A two-dimensional donor with Rashba coupling, in an in-plane Zeeman field

In effective atomic units, H = ½p² + 3(σ_xp_y − σ_yp_x) − ½σ_x − 1/r, with Pauli matrices σ. Enclose E, the second level with even parity under x → −x combined with σ_x, in the 2D continuum.

Bounds are rounded outwards (lower ones down, upper ones up), and each ε up to which W ≥ 0 is proved is rounded down. Gaps and percentages come from the printed numbers.

Without the attraction, H₀ has the lowest band ½p² − √((3p_y − 0.5)² + (3p_x)²). At its minimum the spin lies along the field, and the energy is E₀ = −3²/2 − 0.5 = −5. Below, a label (m, spin) stands for its normalized projection on the mirror sector, so that m = 0 with ↑ has the spinor (|↑⟩ + |↓⟩)/√2.

Giving 0.09p² to the attraction puts its second level in this sector, n = 3/2, at −(2/9)/0.18. Then the band of H₀ − 0.09p² starts at −3²/1.64 − 0.5 = −491/82. Together, E ≥ −7.2224.

To prove E ≥ ε, show that H − ε has at most one negative eigenvalue. For a share t of the kinetic energy, write H − ε = [t(p² + λ²)/2 − 1/r] + W. The bracket is diagonal in the Sturmians, which are Coulomb functions with the common exponent λ and ⟨1/r⟩ = 1. Its entries are tλn − 1, with n = radial nodes + |m| + ½, so only the first few are negative. If W ≥ 0, then W ≥ WP(PWP)⁻¹PW for any projector P (Aronszajn), and with P on a few Sturmians that leaves a finite matrix.

Now P takes all Sturmians with n ≤ N. The upper bound is Rayleigh–Ritz's in the same shells, with its own λ, and both are checked in interval arithmetic.
N | functions | λ | t | lower | upper | gap/binding | seconds, given λ
3/2 | 4 | 3.5 | 0.15 | −6.72 | −0.7 | 6.8 | 0.01
5/2 | 9 | 3.5 | 0.122 | −6.39 | −5.17 | 1.4 | 0.01
9/2 | 25 | 3.5 | 0.094 | −6.05 | −5.74 | 0.35 | 0.01
13/2 | 49 | 3.5 | 0.083 | −5.928 | −5.856 | 0.081 | 0.01
19/2 | 100 | 3.5 | 0.08 | −5.8895 | −5.8824 | 0.0080 | 0.02
27/2 | 196 | 3.5 | 0.08 | −5.88574 | −5.88543 | 3.5e-4 | 0.04
39/2 | 400 | 3.5 | 0.08 | −5.8855817 | −5.8855791 | 2.9e-6 | 0.2
49/2 | 625 | 3.5 | 0.08 | −5.885580496 | −5.885580449 | 5.3e-8 | 0.5
The binding energy obeys 0.885580449 ≤ E₀ − E ≤ 0.885580496, and relative gaps use its lower end. The earlier lower bound falls short of the best upper one by 151% (shared kinetic energy).

Keeping only the lowest angular momenta, at N = 27/2 and the same λ, with t searched afresh:
max abs(m) | its weight in ψ at N = 49/2 (uncertified) | lower | upper
0 | 0.0071 | −7.4 | −0.7
1 | 0.3945 | −6.60 | −5.20
2 | 0.4799 | −6.12 | −5.77
3 | 0.1057 | −5.916 | −5.871
4 | 0.0118 | −5.8873 | −5.8841

At N = 27/2 and λ = 3.5, a small t leaves more Sturmians with tλn < 1, and a large t makes W ≥ 0 fail sooner:
t | 1/(tλ) | W ≥ 0 is proved up to ε = | lower
0.008 | 35.7 | −5.0853 | none found
0.02 | 14.3 | −5.2144 | none found
0.04 | 7.14 | −5.4325 | −5.8868
0.08 | 3.57 | −5.8814 | −5.88574
0.16 | 1.79 | −6.8372 | −6.838

The best Ritz function's moments (uncertified) are ⟨1/r⟩ ≈ 1.47, ⟨r⟩ ≈ 0.889, ⟨σ_xp_y − σ_yp_x⟩ ≈ −3.28 and ⟨σ_x⟩ ≈ 0.466.

Other levels, bounded the same way:
sector | level | lower | upper | level − E ≥ | ≤
odd mirror parity | 1 | −7.91361 | −7.91359 | −2.02803 | −2.02800
even mirror parity | 1 | −8.51168 | −8.51166 | −2.62610 | −2.62607

Varying a factor on the coupling:
factor | E₀ | binding at least | at most
0.3 | −0.905 | 0.32192 | 0.32195
0.7 | −2.705 | 0.63372 | 0.63373
1 | −5 | 0.88558 | 0.88559
1.4 | −9.32 | 1.20954 | 1.20958